A relativistic kinetic energy with a cubic potential on the line

(a) A particle on the line has H = √(p² + M²) + V with M = 1/2 and V = 2|x|³ − 4x² + 4|x| (ħ = c = 1). Enclose its lowest energy E₀ among odd states.
(b) As in (a), with V = 2|x|³ − 4x² + 9|x|.

Bounds are rounded outwards (lower ones down, upper ones up), and Kato's constant is rounded down. Gaps and percentages come from the rounded numbers as printed.

(a) Writing ψ = xf(|x|) makes f a radial function in 3 dimensions, on which |p| acts as it does there. As e^(−t|p|) preserves positivity, Barta's |p| ≥ (|p|φ)/φ holds for φ > 0. On the Poisson kernel b(b² + x²)^(−2), and on its integral over b, |p| acts as −∂/∂b. Take x > 0, since all terms are even. By Cauchy–Schwarz, √(p² + M²) ≥ k|p| + M√(1 − k²) for 0 ≤ k ≤ 1.

Kato's inequality has the constant 2/π > 5/8 here, so |p| ≥ (5/8)/x. With k = 12/13 and U = V + (12/13)((5/8)/x),
  x(U − 7/3) = 2x⁴ − 4x³ + 4x² − 7x/3 + 15/26 = 2(x² − x + 1/4)² + (x − 2/3)² + 7/936 ≥ 0
so E₀ ≥ 7/3 + 5/26 = 197/78 > 2.52.

φ = (4/9 + x²)^(−1) gives |p| ≥ (4/3)/(4/9 + x²). With k = 12/13 and U = V + (12/13)((4/3)/(4/9 + x²)),
  (9x² + 4)(U − 11/4) = 18x⁵ − 36x⁴ + 44x³ − 163x²/4 + 16x + 1/13 = 18x³(x − 1)² + 26x(x − 163/208)² + 55x/1664 + 1/13 ≥ 0
so E₀ ≥ 11/4 + 5/26 = 153/52 > 2.94.

φ = (361/400 + x²)^(−2) gives |p| ≥ (57/20 − 20x²/19)/(361/400 + x²). With k = 24/25 and U = V + (24/25)((57/20 − 20x²/19)/(361/400 + x²)),
  (400x² + 361)(U − 29/10) = 800x⁵ − 1600x⁴ + 2322x³ − 57156x²/19 + 1444x + 95/2 = (x − 1)²(800x³ + 1522x + 642/19) + 2(x − 99/38)² + 49/361 ≥ 0
so E₀ ≥ 29/10 + 7/50 = 76/25 = 3.04.

Upper bound. The state f = e^(−a²x²/2) has ⟨H⟩ ≤ √(3a²/2 + 1/4) + 8/(√π·a³) − 6/a² + 8/(√π·a), by concavity of the root. That is least near a = 1.48, and a = 3/2 gives E₀ ≤ √58/4 + 64/(27√π) − 8/3 + 16/(3√π) < 3.59.

So 3.04 ≤ E₀ ≤ 3.59, a gap of 19% of the height above M + min V (2.96). Numerically (uncertified) E₀ ≈ 3.456. On the same scale the lower bounds 2.52, 2.94 and 3.04 miss it by 32%, 17% and 14%, and the upper by 4.5%.

(b) Kato's inequality has the constant 2/π > 5/8 here, so |p| ≥ (5/8)/x. With k = 24/25 and U = V + (24/25)((5/8)/x),
  x(U − 35/8) = 2x⁴ − 4x³ + 9x² − 35x/8 + 3/5 = 2(x² − x + 1/4)² + 6(x − 9/32)² + 1/2560 ≥ 0
so E₀ ≥ 35/8 + 7/50 = 903/200 > 4.51.

φ = (1/9 + x²)^(−1) gives |p| ≥ (2/3)/(1/9 + x²). With k = 24/25 and U = V + (24/25)((2/3)/(1/9 + x²)),
  (9x² + 1)(U − 27/5) = 18x⁵ − 36x⁴ + 83x³ − 263x²/5 + 9x + 9/25 = x(x − 2/5)²[18(x − 3/5)² + 1409/25] + (141/125)(x − 1/2)² + 46x/625 + 39/500 ≥ 0
so E₀ ≥ 27/5 + 7/50 = 277/50 = 5.54.

φ = (1/4 + x²)^(−2) gives |p| ≥ (3/2 − 2x²)/(1/4 + x²). With k = 24/25 and U = V + (24/25)((3/2 − 2x²)/(1/4 + x²)),
  (4x² + 1)(U − 28/5) = 8x⁵ − 16x⁴ + 38x³ − 852x²/25 + 9x + 4/25 = x(x − 7/12)²[8(x − 5/12)² + 235/9] + (367/1350)(x − 2/3)² + 313x/64800 + 238/6075 ≥ 0
so E₀ ≥ 28/5 + 7/50 = 287/50 = 5.74.

Upper bound. The state f = e^(−a²x²/2) has ⟨H⟩ ≤ √(3a²/2 + 1/4) + 8/(√π·a³) − 6/a² + 18/(√π·a), by concavity of the root. That is least near a = 2.49, and a = 5/2 gives E₀ ≤ √154/4 + 64/(125√π) − 24/25 + 36/(5√π) < 6.50.

So 5.74 ≤ E₀ ≤ 6.50, a gap of 13% of the height above M + min V (5.70). Numerically (uncertified) E₀ ≈ 6.196. On the same scale the lower bounds 4.51, 5.54 and 5.74 miss it by 30%, 12% and 8.0%, and the upper by 5.3%.